A bulk donor with Rashba coupling, in a Zeeman field

In effective atomic units, H = ½p² + 1.5(σ_xp_y − σ_yp_x) − ½σ_z − 1/r, with Pauli matrices σ. Enclose E, the lowest level with J_z = L_z + σ_z/2 = 3/2 and even parity in z, in the 3D continuum.

Bounds, including intermediate ones, are rounded outwards (lower ones down, upper ones up). Gaps and percentages come from the printed numbers.

Without the attraction, H₀ has the lowest band ½p² − √((1.5p_y)² + (1.5p_x)² + 0.5²). At its minimum the spin makes an angle with the field whose cosine is 2/9, and the energy is E₀ = −1.5²/2 − 0.5²/4.5 = −85/72.

Absorbing the coupling into a matrix gauge field costs at most (2.25 + 2.25)/2, so the diamagnetic inequality gives E ≥ −0.5 − 2.25 − 0.5 = −3.25. Giving 0.125p² to the attraction puts its lowest level in this sector, n = 2, at −0.125/0.25. Then the band of H₀ − 0.125p² starts at −1.5²/1.5 − 0.75·0.5²/4.5 = −37/24. Together, E ≥ −2.0417. From above, the trial function r e^(−λr) with nℓ, m, spin = 2p, 1, ↑ has ⟨H⟩ = 0.5λ² − 0.5λ − 0.5, and λ = 0.5 gives E ≤ −0.625.

To prove E ≥ ε, show that H − ε has no negative eigenvalue. For a share t of the kinetic energy, write H − ε = [t(p² + λ²)/2 − 1/r] + W. The bracket is diagonal in the Sturmians, which are Coulomb functions with the common exponent λ and ⟨1/r⟩ = 1. Its entries are tλn − 1, with n = radial nodes + ℓ + 1, so only the first few are negative. If W ≥ 0, then W ≥ WP(PWP)⁻¹PW for any projector P (Aronszajn), and with P on a few Sturmians that leaves a finite matrix. For one function φ, with w = ⟨s, Wφ⟩ on each Sturmian s, the determinant changes sign, so that one negative eigenvalue is lifted, if ⟨φ, Wφ⟩ + Σw²/(tλn − 1) < 0. Sturmians left out of a table have w = 0.

Take t = 0.21, λ = 2 and ε = −1.89. Then the band of H₀ − 0.105p² starts at −1.5²/1.58 − 0.79·0.5²/4.5 ≥ −1.46794. That is at least ε + tλ²/2 = −1.47, so W ≥ 0. For the single Sturmian φ with nℓ, m, spin = 2p, 1, ↑,
  Wφ = [3.16/r − 0.11 + 1.5(σ_xp_y − σ_yp_x) − ½σ_z]φ.
The table has each operator's element between s and φ at λ = 1. By scaling, w is their sum with the weights −0.11/2 = −0.055, 1.5 and −0.5/2 = −0.25, plus 3.16 for s = φ.
s (nℓ, m, spin) | overlap | σ_xp_y − σ_yp_x | σ_z | w | tλn − 1 | w²/(tλn − 1)
2p, 1, ↑ | 2 | 0 | 2 | 2.550 | −0.16 | −40.64
3p, 1, ↑ | −1 | 0 | −1 | 0.3050 | 0.26 | 0.3578
3d, 2, ↓ | 0 | −2 | 0 | −3.000 | 0.26 | 34.62
The last column and ⟨φ, Wφ⟩ = 2.550 add up to −3.1 < 0. That lifts the bracket's only negative entry, so E ≥ −1.89.

Now P takes all Sturmians with n ≤ N. The upper bound is Rayleigh–Ritz's in the same shells, with its own λ, and both are checked in interval arithmetic.
N | functions | λ | t | lower | upper | gap/binding | seconds, given λ
2 | 1 | 1.9 | 0.22 | −1.89 | −0.6 | 2.8 | 0.009
3 | 3 | 1.8 | 0.194 | −1.77 | −1.45 | 0.69 | 0.01
4 | 6 | 1.9 | 0.17 | −1.709 | −1.548 | 0.35 | 0.009
6 | 15 | 1.9 | 0.154 | −1.657 | −1.629 | 0.060 | 0.01
8 | 28 | 1.9 | 0.15 | −1.6458 | −1.6418 | 0.0086 | 0.01
11 | 55 | 1.9 | 0.15 | −1.644099 | −1.643938 | 3.5e-4 | 0.01
15 | 105 | 1.9 | 0.15 | −1.64402912 | −1.6440269 | 4.8e-6 | 0.02
21 | 210 | 1.9 | 0.15 | −1.6440281869 | −1.6440281841 | 6.0e-9 | 0.05
The binding energy obeys 0.4634726285 ≤ E₀ − E ≤ 0.4634726314, and relative gaps use its lower end. The earlier lower bounds fall short of the best upper one by 347% (diamagnetic inequality), 86% (shared kinetic energy) and 53% (one-function projection).

Perturbation theory from −1/8 adds −0.5 at first order, and −4.5 (ℓ = 2) at second order. Its total, −5.13, is below the best lower bound by 752% of the binding energy.

Keeping only the lowest angular momenta, at N = 11 and the same λ, with t searched afresh:
max ℓ | its weight in ψ at N = 21 (uncertified) | lower | upper
1 | 0.5073 | −1.89 | −0.6
2 | 0.3308 | −1.76 | −1.52
3 | 0.0991 | −1.700 | −1.582
4 | 0.0396 | −1.664 | −1.627
5 | 0.0152 | −1.6529 | −1.6363

The best Ritz function's moments (uncertified), with the first trial's in brackets, are ⟨1/r⟩ ≈ 0.657 (0.250), ⟨r⟩ ≈ 1.85 (5.00), ⟨σ_xp_y − σ_yp_x⟩ ≈ −1.59 (0) and ⟨σ_z⟩ ≈ 0.248 (1.00).

Varying a factor on the coupling:
factor | E₀ | binding at least | at most
0.3 | −0.5 | 0.16930 | 0.16931
0.7 | −0.6646 | 0.38086 | 0.38087
1 | −85/72 | 0.46347 | 0.46348
1.4 | −2.233 | 0.55309 | 0.55310

The sector's lowest level of H + gσ_z is concave in g, and its slope is the mean ⟨σ_z⟩. So the chords between lower bounds at ±g and E ≤ −1.6440281841 enclose that mean.
g | lower at g | lower at −g | mean ≥ | ≤
0.1 | −1.6213242268 | −1.6708489254 | 0.227 | 0.269
0.01 | −1.6415718951 | −1.6465256533 | 0.2456 | 0.2498
0.002 | −1.6435336333 | −1.6445243875 | 0.24727 | 0.24811